Three lower bounds compared for a well between two plateaus

A particle on the line has H = −d²/dx² + V with V = −9 tanh⁴x + 20 tanh²x − (1/4) tanh x (ħ²/2m = 1). E₀ is its lowest energy. Bound E₀ by a solvable potential, by a factorization and by Temple's inequality.

Bounds are rounded outwards (lower ones down, upper ones up), and energy variances are rounded up. Gaps, percentages and ratios of misses come from the rounded numbers as printed.

Put t = tanh x ∈ (−1, 1), so that t′ = 1 − t² and V = −9t⁴ + 20t² − t/4, which tends to 45/4 on the left and 43/4 on the right.

The Rosen–Morse potential V₀ = 165t²/16 has levels eₙ = 165/16 − (11/4 − n)² while 11/4 − n > 0, and a continuum from 165/16. Since
  V − V₀ + 1/40 = −9t⁴ + 155t²/16 − t/4 + 1/40 = (5/8)(t − 1/5)² + 9t²(t + 1)(1 − t) + t²/16 ≥ 0
min–max gives E₀ ≥ 11/4 − 1/40 = 109/40.

For real W(x), integrating ‖ψ′ + Wψ‖² by parts gives H = A†A + U, with A = d/dx + W and U = V + W′ − W². As A†A ≥ 0, E₀ ≥ inf U, and a number lies under U if the difference can be written with no negative term. With W = bt³ + at, U = −b²t⁶ − (2ab + 3b + 9)t⁴ + (−a² − a + 3b + 20)t² − t/4 + a, and inf U is largest near a = 3.64 and b = −0.961. For W = 29t/8 − t³,
  W′ = 3t⁴ − 53t²/8 + 29/8 and W² = t⁶ − 29t⁴/4 + 841t²/64
  U = −t⁶ + 5t⁴/4 + 15t²/64 − t/4 + 29/8
  U − 2603/729 = −t⁶ + 5t⁴/4 + 15t²/64 − t/4 + 317/5832 = (t − 1/3)²[(t + 1/3)²[(t + 1)(1 − t) + 1/36] + 3/8] + 173t²/1728 ≥ 0
so E₀ ≥ 2603/729 > 3.5706.

Let E₁ be the bottom of the rest of the spectrum. The Rosen–Morse potential V₀ = 165t²/16 has levels eₙ = 165/16 − (11/4 − n)² while 11/4 − n > 0, and a continuum from 165/16. Since
  V − V₀ + 1/8 = −9t⁴ + 155t²/16 − t/4 + 1/8 = (1/8)(t − 1)² + 9t²(t + 1)(1 − t) + 9t²/16 ≥ 0
min–max gives E₁ ≥ 29/4 − 1/8 = 57/8. If E₁ ≥ ρ, then (H − E₀)(H − ρ) ≥ 0, so a state of mean energy η < ρ and variance σ² gives Temple's bounds η − σ²/(ρ − η) ≤ E₀ ≤ η.

For ψ = φ = (sech x)^(7/2), (H − 7/2)ψ = (−9t⁴ + 17t²/4 − t/4)φ. Averaging over the normalized φ², (n + 7)⟨tⁿ⁺¹⟩ = n⟨tⁿ⁻¹⟩, so ⟨t⟩ = 0, ⟨t²⟩ = 1/8, ⟨t³⟩ = 0, ⟨t⁴⟩ = 3/80, ⟨t⁵⟩ = 0, ⟨t⁶⟩ = 1/64 and ⟨t⁸⟩ = 1/128. Then
  (ψ, (H − 7/2)ψ) = ⟨−9t⁴ + 17t²/4 − t/4⟩ = −27/80 + 17/32 = 31/160
  ‖(H − 7/2)ψ‖² = ⟨81t⁸ − 153t⁶/2 + 9t⁵/2 + 289t⁴/16 − 17t³/8 + t²/16⟩ = 81/128 − 153/128 + 867/1280 + 1/128 = 157/1280
so η = 7/2 + 31/160 = 591/160 and σ² = 157/1280 − (31/160)² < 0.0852. Thus E₀ ≥ 591/160 − 0.0852/(57/8 − 591/160) > 3.6689.

So 3.6689 ≤ E₀ ≤ 3.6938, a gap of 0.67% of the zero-point energy (3.69). Numerically (uncertified) E₀ ≈ 3.68732. On the same scale the lower bounds 2.7250, 3.5706 and 3.6689 miss it by 26%, 3.2% and 0.50%, and the upper by 0.18%. Here Temple's inequality comes 0.11672/0.01842 ≈ 6.3 times closer than the factorization.